Weighted clusters for the spin-1/2 Heisenberg model in a field on a bond-depleted triangular lattice, J = (1, 1, 0.5, 0.2), h = 1

Spins 1/2 sit on an infinite triangular lattice with 2/9 of its bonds removed. Its 2D cell has three sites (A1, A2, B), and A1(1,0) is A1 shifted by (1,0) cells. Each cell's seven bonds form four symmetry classes:
class 1, J₁ = 1: A1–A1(1,0), A2–A2(1,0) (making chains)
class 2, J₂ = 1: A1–A2(0,−1) (making dimers)
class 3, J₃ = 0.5: A1–B(−1,0), A2–B(1,0) (making three-site paths)
class 4, J₄ = 0.2: A1–B, A2–B (making three-site paths)
H = Σ J Sᵢ·Sⱼ − h Σ Sᶻᵢ counts each bond once, with h = 1 and ħ = 1. Bound the ground-state energy per site, e.

Bounds are rounded outwards (lower ones down, upper ones up), and the levels in the term-by-term sum down; a tiny safety margin can shift even round values. Unless stated otherwise, gaps and percentages come from the printed numbers.

Let c₁, c₂, c₃, c₄ be the means of ⟨S·S⟩ over each class and m(A), m(B) those of ⟨Sᶻ⟩ over each letter's sites. Then e = (2/3)c₁ + (1/3)c₂ + (1/3)c₃ + (2/15)c₄ − (2/3)m(A) − (1/3)m(B). Let each bond take the field (10/37)|J| from an A site and (5/7)|J| from a B site. One bond splits by its total Sᶻ, with levels −0.75, 0.25, −3/148, 77/148 in classes 1 and 2; −0.125 ± √(0.25² + (115/1036)²), −251/2072, 769/2072 in class 3; −0.05 ± √(0.1² + (23/518)²), −251/5180, 769/5180 in class 4. Term by term, e ≥ −0.75 − (2/3) × 0.3986 − (2/3) × 0.1595 > −1.1221.

Any state bounds e from above. These repeat a unit along the given cell vectors, perhaps with commuting or disjoint gates on top, so that interval arithmetic can evaluate them on the infinite lattice.
optimized unit | repeated by | e ≤
six unentangled spins | (2,0) (1,−1) | −0.4483
six spins with 14 commuting gates exp(−iθSᶻSᶻ), one a bond, in local axes | (2,0) (1,−1) | −0.5367
one 12-site cluster | (4,0) (1,−1) | −0.5406
one 12-site cluster joined by two 4-site and one 2-site gate | (4,0) (1,−1) | −0.5580

For Anderson's cluster bound, spread one cell's total couplings, 2 for c₁, 1 for c₂, 1 for c₃, 0.4 for c₄, −2 for m(A) and −1 for m(B), over the matching terms in a cluster, to make an operator W. Averaged over its symmetry copies, ⟨W⟩ = 3e in the ground state, so e ≥ λ/3 for its lowest eigenvalue λ. The weights can be tuned, and other terms added with weights that cancel over equivalent places, since neither changes that average. These are six of 50 clusters tried with tuned weights, each the best trade-off of bound and simplicity in its size range, except V, picked as a weaker contrast:
I, A1 with its five neighbours: A1, B(−1,0), A1(−1,0), B, A1(1,0), A2(0,−1)
II, a square with four of its ten neighbours: A1, A1(1,0), A2(1,−1), A2(0,−1), B, B(1,−1), A1(2,0), A2(−1,−1)
III, a square with six of its ten neighbours: A1, A1(1,0), A2(1,−1), A2(0,−1), B, B(1,−1), A1(2,0), A2(−1,−1), A1(−1,0), A2(2,−1)
IV, a square with eight of its ten neighbours: A1, A1(1,0), A2(1,−1), A2(0,−1), B, B(1,−1), A1(2,0), A2(−1,−1), A1(−1,0), A2(2,−1), B(−1,0), B(2,−1)
V, a square with its six neighbours and two further sites: A1, B, A2(−1,0), B(−1,0), A1(1,0), A2(−2,0), A2, A1(−1,0), A2(0,−1), A1(−1,1), B(1,0), B(−2,0)
VI, a square with eight of its ten neighbours and two further sites: A1, A1(1,0), A2(1,−1), A2(0,−1), B, B(1,−1), A1(2,0), A2(−1,−1), A1(−1,0), A2(2,−1), B(−1,0), B(2,−1), A2(−1,0), A1(2,−1)

The table has certified lower bounds on e, with the number of free weights in brackets. The gap is from a row's best bound to the best trial state's energy, relative to that energy's magnitude, 0.5580.
cluster | sites | bonds by class | equal weights | tuned weights | added pair terms | added three-site terms | gap | seconds
I | 6 | 2+1+2+2 | −0.7393 | −0.6112 (7) | −0.6109 (13) | −0.6108 (17) | 9.5% | 0.3
II | 8 | 4+2+2+2 | −0.7347 | −0.6029 (3) | −0.5989 (7) | −0.5951 (15) | 6.6% | 0.8
III | 10 | 6+4+2+2 | −0.6561 | −0.5932 (6) | −0.5895 (18) | −0.5861 (58) | 5.0% | 3
IV | 12 | 6+4+4+4 | −0.6166 | −0.5860 (9) | −0.5850 (33) | −0.5828 (145) | 4.4% | 17
V | 12 | 4+2+6+6 | −0.7087 | −0.6081 (9) | −0.6065 (27) | −0.6058 (94) | 8.6% | 8
VI | 14 | 6+4+6+6 | −0.6321 | −0.5844 (12) | −0.5833 (40) | not run | 4.5% | 26
On IV, tuned weights close 52% of the gap from −0.6166, added pair terms 1.7% and added three-site terms 3.8%. The 10 sites of III beat the 12 of V by 0.0197.

Number the sites of IV from 1 to 12. Each row's terms share its weight evenly.
for | terms | equal weight | mean in a ground state of that W | tuned weight
c₁ | 1–2, 3–4 | 2/3 | −0.266 | 0.98
c₁ | 1–9, 3–10 | 2/3 | −0.503 | 0.51
c₁ | 2–7, 4–8 | 2/3 | −0.493 | 0.51
c₂ | 1–4, 2–3 | 0.5 | −0.316 | 0.95
c₂ | 7–10, 8–9 | 0.5 | −0.407 | 0.05
c₃ | 1–11, 3–12 | 0.5 | −0.176 | 0.49
c₃ | 2–5, 4–6 | 0.5 | −0.166 | 0.51
c₄ | 1–5, 3–6 | 0.2 | 0.009 | 0.2
c₄ | 9–11, 10–12 | 0.2 | 0.112 | 0.2
m(A) | 1, 3 | −0.5 | −0.051 | −0.85
m(A) | 2, 4 | −0.5 | −0.007 | −0.77
m(A) | 7, 8 | −0.5 | 0.074 | −0.14
m(A) | 9, 10 | −0.5 | 0.066 | −0.24
m(B) | 5, 6 | −0.5 | 0.455 | −0.58
m(B) | 11, 12 | −0.5 | 0.464 | −0.42
Equal weights let c₁ be −0.503 on 1–9 but −0.266 on the equivalent 1–2. Tuning gives these two terms the weights 0.26 and 0.49, and both means become −0.379 in a mixture of the tuned W's lowest states. For total Sᶻ = 0, 1, 2, 3, 4, W's lowest levels are −1.4772, −1.6400, −1.7580, −1.7575, −1.7002, and no other sector goes below the least of them. With these rounded weights, interval Cholesky factorization proves W ≥ −1.7580, so e ≥ −0.5860.

That optimum still tells apart operators that the lattice makes equivalent. Added terms equalize the sets (a) and (b) in turn, each the best of up to four tried, using two of the 24 further free weights.
set | added terms | mean just before its turn | weight
(a) | SˣSˣ + SʸSʸ on 2–11, 4–12 | 0.061 | −0.086
(a) | SˣSˣ + SʸSʸ on 5–7, 6–8 | 0.082 | 0.086
(b) | SˣSˣ + SʸSʸ on 1–4, 2–3 | −0.265 | 0.144
(b) | SˣSˣ + SʸSʸ on 7–10, 8–9 | −0.277 | −0.144
The 15 earlier weights are now 0.972, 0.503, 0.525, 0.856, 0.144, 0.513, 0.487, 0.193, 0.207, −0.842, −0.738, −0.157, −0.263, −0.361, −0.639. With this rounding, W ≥ −1.7559, so e ≥ −0.5853, a gain of 0.0007. With unrounded weights, the two steps bring 53% and 47% of the gain. The table's −0.5850 comes from a separate certificate, with all 33 free weights tuned to seven decimals.

The best lower bound is the table's entry for IV with added three-site terms, whose certificate isn't printed. So −0.5828 ≤ e ≤ −0.5580, which is 0.1097 to 0.1345 below the unentangled state's −0.4483. Diagonalizing 12 sites with periods (3,−1) (1,1) gives an uncertified −0.5804.
uncertified mean | optimum of cluster IV | best trial state | difference × coefficient in e
c₁ | −0.3815 | −0.3371 | 0.0296
c₂ | −0.3868 | −0.4018 | −0.0050
c₃ | −0.0955 | −0.0429 | 0.0175
c₄ | 0.0601 | 0.0660 | 0.0008
m(A) | 0.0259 | 0.0506 | −0.0165
m(B) | 0.4755 | 0.4804 | −0.0016
The last column adds up to 0.0248, which is cluster IV's gap.

Retuning cluster IV, without added terms, at other values of h gives these bounds, beside some of its uncertified means:
h | e ≥ | m(A) | m(B)
0.25 | −0.4615 | −0.0003 | 0.26
0.5 | −0.4995 | 0.02 | 0.47
0.75 | −0.5412 | 0.02 | 0.47
1.25 | −0.6355 | 0.07 | 0.48
1.5 | −0.6928 | 0.13 | 0.49
2 | −0.8211 | 0.18 | 0.49
Used as a trial state at another h, the original ground state has energy e + (−(2/3)m(A) − (1/3)m(B))(h − 1), which can't be below that row's bound. Since e ≤ −0.5580, h = 2 gives (2/3)m(A) + (1/3)m(B) ≤ (−0.8211 + 0.5580)/(−1) ≤ 0.264 and h = 0.25 gives (2/3)m(A) + (1/3)m(B) ≥ (−0.4615 + 0.5580)/0.75 ≥ 0.128.